How low can the energy of RbI go?

90 nonrelativistic electrons move in the continuum among 2 fixed point nuclei: one of charge 53 and one of charge 37. All Coulomb terms are included. E is the infimum of the ground-state energy, in hartrees, over all positions of the nuclei. Bound it by hand.

Final and intermediate bounds are rounded outwards (lower ones down, upper ones up) unless marked ≈, with the constant K rounded down. Gaps come from the printed bounds.

1. The united atom. Drop every repulsion, and give a nucleus of charge Z the share Z/90 of the kinetic energy. The Hamiltonian becomes an average of bare atoms of charge 90, whose shells fill as 2, 8, 18, 32, 30:
E ≥ −4050·(2 + 8/4 + 18/9 + 32/16 + 30/25) = −37260.

2. The nearest nucleus. The potential is linear in each nuclear charge, so at worst each is 0 or 53. By Baxter's inequality the whole potential energy is at least −Σ 107/dᵢ, where dᵢ is electron i's distance from the nearest nucleus. The kinetic energy at density ρ is at least K∫ρ^(5/3) (Lieb–Thirring), with K = 2.23 (Frank, Hundertmark, Jex and Nam), and Kρ^(5/3) − Wρ ≥ −cW₊^(5/2) with c = 0.4(0.6/K)^(3/2). Here c ≤ 0.0559. For W = 107/d − 107/0.24, ∫W₊^(5/2) ≤ 2·(5π²/4)·107^(5/2)·√0.24 ≤ 1432000, so
E ≥ −0.0559·1432000 − 90·107/0.24 ≥ −120180.

3. Teller's theorem. By Lieb and Oxford, Σ 1/rᵢⱼ averages at least the Hartree energy D less 1.68∫ρ^(4/3). Since 1.68ρ^(4/3) ≤ 0.09ρ^(5/3) + 0.84²ρ/0.09, that costs 0.84²·90/0.09 = 705.6 and leaves K = 2.14, with c ≤ 0.0594. What remains is a Thomas–Fermi functional, in which atoms never bind, so each nucleus can be treated alone. The tangent to D at a cloud that screens Z/r to W = Z/(r(1 + ar)²) costs 0.4Z²a, and ∫W^(5/2) = (35π²/32)Z^(5/2)/√a.
I, with a = 3.2: 0.4·53²·3.2 + 0.0594·(35π²/32)·53^(5/2)/√3.2 ≤ 10930
Rb, with a = 2.9: 0.4·37²·2.9 + 0.0594·(35π²/32)·37^(5/2)/√2.9 ≤ 4724
So E ≥ −10930 − 4724 − 705.6 ≥ −16360.

4. Separate atoms as the trial state. For this bound, take the fillings 1s² 2p⁶ 2s² 3d¹⁰ 3s² 3p⁶ 4f¹⁴ 4s² 4p⁶ 4d³ and 1s² 2p⁶ 2s² 3d¹⁰ 3s² 3p⁶ 4f⁹, which needn't be the atom's own. Average over determinants and drop exchange. By Newton's theorem each pair repels by at most ⟨1/r⟩ of its later member, so each subshell sees a point charge Z* and can be hydrogenic. Within a nodeless one there is a further factor 1 − C(4n, 2n)/16ⁿ, at most 5/8 for 1s, 0.73 for 2p, 0.78 for 3d and 0.81 for 4f. Some combination of hydrogenic 3d and 4d is orthogonal to the 3d already chosen, and serves as 4d with energy at most −Z*²/32; likewise for 2s, 3s, 3p, 4s and 4p.
I 1s²: Z* = 53 − 5/16 = 52.6875, energy −2·52.6875²/2 ≤ −2775
I 2p⁶: Z* = 53 − 2 − 2.5·0.73 = 49.175, energy −6·49.175²/8 ≤ −1813
I 2s²: Z* = 53 − 8 − 0.5 = 44.5, energy −2·44.5²/8 ≤ −495
I 3d¹⁰: Z* = 53 − 10 − 4.5·0.78 = 39.49, energy −10·39.49²/18 ≤ −866
I 3s²: Z* = 53 − 20 − 0.5 = 32.5, energy −2·32.5²/18 ≤ −117
I 3p⁶: Z* = 53 − 22 − 2.5 = 28.5, energy −6·28.5²/18 ≤ −270
I 4f¹⁴: Z* = 53 − 28 − 6.5·0.81 = 19.735, energy −14·19.735²/32 ≤ −170
I 4s²: Z* = 53 − 42 − 0.5 = 10.5, energy −2·10.5²/32 ≤ −6.8
I 4p⁶: Z* = 53 − 44 − 2.5 = 6.5, energy −6·6.5²/32 ≤ −7.9
I 4d³: Z* = 53 − 50 − 1 = 2, energy −3·2²/32 ≤ −0.37
Rb 1s²: Z* = 37 − 5/16 = 36.6875, energy −2·36.6875²/2 ≤ −1345
Rb 2p⁶: Z* = 37 − 2 − 2.5·0.73 = 33.175, energy −6·33.175²/8 ≤ −825
Rb 2s²: Z* = 37 − 8 − 0.5 = 28.5, energy −2·28.5²/8 ≤ −203
Rb 3d¹⁰: Z* = 37 − 10 − 4.5·0.78 = 23.49, energy −10·23.49²/18 ≤ −306
Rb 3s²: Z* = 37 − 20 − 0.5 = 16.5, energy −2·16.5²/18 ≤ −30
Rb 3p⁶: Z* = 37 − 22 − 2.5 = 12.5, energy −6·12.5²/18 ≤ −52
Rb 4f⁹: Z* = 37 − 28 − 4·0.81 = 5.76, energy −9·5.76²/32 ≤ −9.3
Adding the atoms, E ≤ −6521.07 − 2770.3 ≤ −9290.

Result: −16360 ≤ E ≤ −9290. Relative to the trial state's total binding, 9290, the gaps are 301% (united atom), 1194% (Baxter and Lieb–Thirring) and 76.1% (Teller). Step 1 isn't extensive: for 3 copies of RbI the united atom gives −36450·(2 + 8/4 + 18/9 + 32/16 + 50/25 + 72/36 + 88/49) ≈ −502900, below step 2's −360540.